Weighted cluster bounds for the attractive Hubbard model on the two-leg ladder with flux π at n = 1

Spin-½ electrons move on an infinite one-dimensional lattice with sites A and B in each cell. Each cell's bonds, with the far end's cell offset in brackets, are of two types:
  α: A–A(1), with t = 1; B–B(1), with t = −1
  β (rungs): A–B, with t = 1.5
Each site has three bonds.

  H = −Σ_bonds t T_ij + Σ_sites (U/2) q_i²,

with T_ij = Σ_σ (c†_iσ c_jσ + h.c.) and q_i = n_i − 1. Here U = −6. There is n = 1 electron per site, and e is the ground-state energy per site. How well do clusters of 2 to 8 sites, and stars, bound e from below?

Bounds are rounded outwards (lower ones down, upper ones up), and levels are rounded down unless marked “about”; a tiny safety margin can shift even round values. Unless stated otherwise, gaps and percentages come from the printed numbers.

Single bonds. Sharing each site's terms equally among its bonds writes H as a sum of two-site operators h.
  α, 2 per cell: h = −T_12 − (q_1² + q_2²). Its covalent and even ionic singlets form [[0, −2], [−2, −2]]. With N = 0 to 4 electrons the lowest levels are −2, −2, −1 − √5 ≥ −3.2361, −2 and −2.
  β, 1 per cell: h = −1.5 T_12 − (q_1² + q_2²). Its covalent and even ionic singlets form [[0, −3], [−3, −2]]. The levels are −2, −2.5, −1 − √10 ≥ −4.1623, −2.5 and −2.
The minima add, so e ≥ [2 × (−3.2361) − 4.1623]/2 ≥ −5.3173.

Stars. Give each site its own terms and half of each of its bonds. Its neighbours then enter through a single orbital 2, with hopping ½√(Σt²).
  Σt² = 2 × 1² + 1.5², so h = −√1.0625 T_12 − 3 q_1², with lowest levels −3, −1.5 − 0.25√53 ≥ −3.3201, −1.5 − 0.5√26 ≥ −4.0496, −1.5 − 0.25√53 ≥ −3.3201 and −3 for N = 0 to 4.
So e ≥ 2 × (−4.0496)/2 = −4.0496.

Upper bounds come from trial states. Uncorrelated sites, filled at random so as to minimize just the on-site terms, have energy −3. A BCS state (on-site pair amplitudes up to 0.37) gives e ≤ −3.6990. Matrix-product states of bond dimension 16 and 40 give e ≤ −3.9248 and −3.9307. A gap is the distance from a lower bound to −3.9307, relative to the energy −3 + 3.9307 = 0.9307 gained over the uncorrelated sites.

Anderson's clusters. Averaging a ground state over the lattice's symmetries keeps its energy and gives equivalent terms equal means. All sites are equivalent. Symmetries may change signs of c, so within a type a hopping on a bond of opposite t counts with a minus sign. So if a cluster operator h has the same total coefficient, for each type of term, as one cell of H, then 2e = ⟨h⟩, which is at least the lowest level λ of h over all sectors of particle number and Sᶻ. Particle–hole symmetry makes a chemical potential unnecessary. A cluster's means refer to the lowest state of h, or to a mixture if there are several. The table gives the lower bound on e when each total is shared equally, and when the shares are optimized. Sites are named by position, so B1 is site B of cell 1.
row | sites | shape | bonds | largest sector | equal weights | optimized | gap | seconds
(a) | A0 B0 A1 | path | 1α 1β | 9 | −4.5399 | −4.3916 | 50% | <0.1
(b) | A0 B0 A1 B1 | 4-ring | 2α 2β | 36 | −4.3467 | −4.3467 | 45% | <0.1
(c) | A0 A1 B1 A2 | star | 2α 1β | 36 | −4.2811 | −4.0320 | 11% | <0.1
(d) | A0 B0 A1 B1 A2 | 4-ring, one dangling site | 3α 2β | 100 | −4.1855 | −4.0069 | 8.2% | 0.2
(e) | A0 B0 A1 B1 A2 B2 | two 4-rings | 4α 3β | 400 | −4.1070 | −3.9766 | 4.9% | 0.4
(f) | A0 B0 A1 B1 A2 B2 A3 | two 4-rings, one dangling site | 5α 3β | 1225 | −4.0909 | −3.9594 | 3.1% | 2
(g) | A0 B0 A1 B1 A2 B2 A3 B3 | three 4-rings | 6α 4β | 4900 | −4.0490 | −3.9498 | 2.1% | 9
Optimized, (c) with 4 sites beats every equal-weight row. At equal size, optimized (c) beats (b) despite having fewer bonds.

Number the sites as listed, from 1. Row (a) has bonds α 13, β 12. Its optimized weights round to
  h = −2 T_13 − 1.5 T_12 − 5.04 q_1² + 0.2 q_2² − 1.16 q_3².
With 0, 1, 2, … electrons the lowest levels are about −6.00, −6.79, −8.783, −8.782, −8.783, −6.79, −6.00. The proved minimum gives e ≥ −8.7833/2 ≥ −4.3917. A separate certificate, not shown, has less rounded coefficients, and its own minimum over all particle numbers gives −4.3916.

Row (d) has bonds α 13 24 35, β 12 34. Its optimized weights round to
  h = −1.01 T_13 + 0.09 T_24 − 0.9 T_35 − 0.11 T_12 − 1.39 T_34 − 0.63 q_1² + 0.09 q_2² − 4.41 q_3² − 1.09 q_4² + 0.04 q_5².
The levels are about −6.00, −6.37, −7.89, −8.015, −8.014, −8.015, −8.014, −8.015, −7.89, −6.37, −6.00. The proved minimum gives e ≥ −8.0148/2 = −4.0074. A separate certificate with less rounded coefficients gives −4.0069.

Row (e) has bonds α 13 24 35 46, β 12 34 56. Its optimized weights round to
  h = −(T_13 + T_35)/2 + (T_24 + T_46)/2 − 0.04(T_12 + T_56)/2 − 1.46 T_34 − 0.24(q_1² + q_5²)/2 − 0.24(q_2² + q_6²)/2 − 2.76 q_3² − 2.76 q_4².
The levels are about −6.00, −6.19, −7.63, −7.71, −7.928, −7.88, −7.953, −7.88, −7.928, −7.71, −7.63, −6.19, −6.00. The proved minimum gives e ≥ −7.9533/2 ≥ −3.9767. A separate certificate with less rounded coefficients gives −3.9766.

Row (f) has bonds α 13 24 35 46 57, β 12 34 56. In its certificate, h is the sum over rows of the coefficient times the average of the operators.
operators | equal share | mean at equal shares (uncertified) | optimized coefficient, rounded
T_ij on α bonds, total −2:
  T_13 | 1/5 | 0.88 | −0.44
  −T_24 | 1/5 | 0.87 | −0.34
  T_35 | 1/5 | 0.81 | −0.65
  −T_46 | 1/5 | 0.85 | −0.36
  T_57 | 1/5 | 0.66 | −0.21
T_ij on β bonds, total −1.5:
  T_12 | 1/3 | 1.40 | 0
  T_34 | 1/3 | 1.25 | −1.16
  T_56 | 1/3 | 1.30 | −0.34
q_i², total −6:
  q_1² | 1/7 | 0.75 | −0.15
  q_2² | 1/7 | 0.75 | −0.06
  q_3² | 1/7 | 0.71 | −2.4
  q_4² | 1/7 | 0.71 | −1.9
  q_5² | 1/7 | 0.73 | −1.11
  q_6² | 1/7 | 0.76 | −0.4
  q_7² | 1/7 | 0.93 | 0.02
The levels are about −6.00, −6.10, −7.34, −7.43, −7.84, −7.86, −7.919, −7.920, −7.919, −7.86, −7.84, −7.43, −7.34, −6.10, −6.00. The proved minimum gives e ≥ −7.9198/2 = −3.9599. A separate certificate with less rounded coefficients gives −3.9594. Equal weights let ⟨T_13⟩ exceed ⟨T_57⟩ by 0.22, and the optimum brings both to about 0.74.

Reweighting (f) gains 0.1315, or 82% of its gap at equal weights. By the unrounded bounds of separate runs, reweighting only q_i² gives 52% of that gain and only T_ij gives 7%.

The gap 0.0287 of (f) splits among the terms of H by the difference of their uncertified means (each T as on the first bond of its type):
term | coefficient per site | mean in the bound | in the best trial state | part of the gap
T_ij on α bonds | −1 | 0.7433 | 0.6484 | 0.095
T_ij on β bonds | −0.75 | 1.2460 | 1.3193 | −0.055
q_i² | −3 | 0.7605 | 0.7643 | −0.011

Result: −3.9498 ≤ e ≤ −3.9307, a gap of 2.1%. The lower bound comes from row (g), by a separate certificate that is not shown. The best mean-field energy found, −3.6990, is too high by 0.2317 to 0.2508.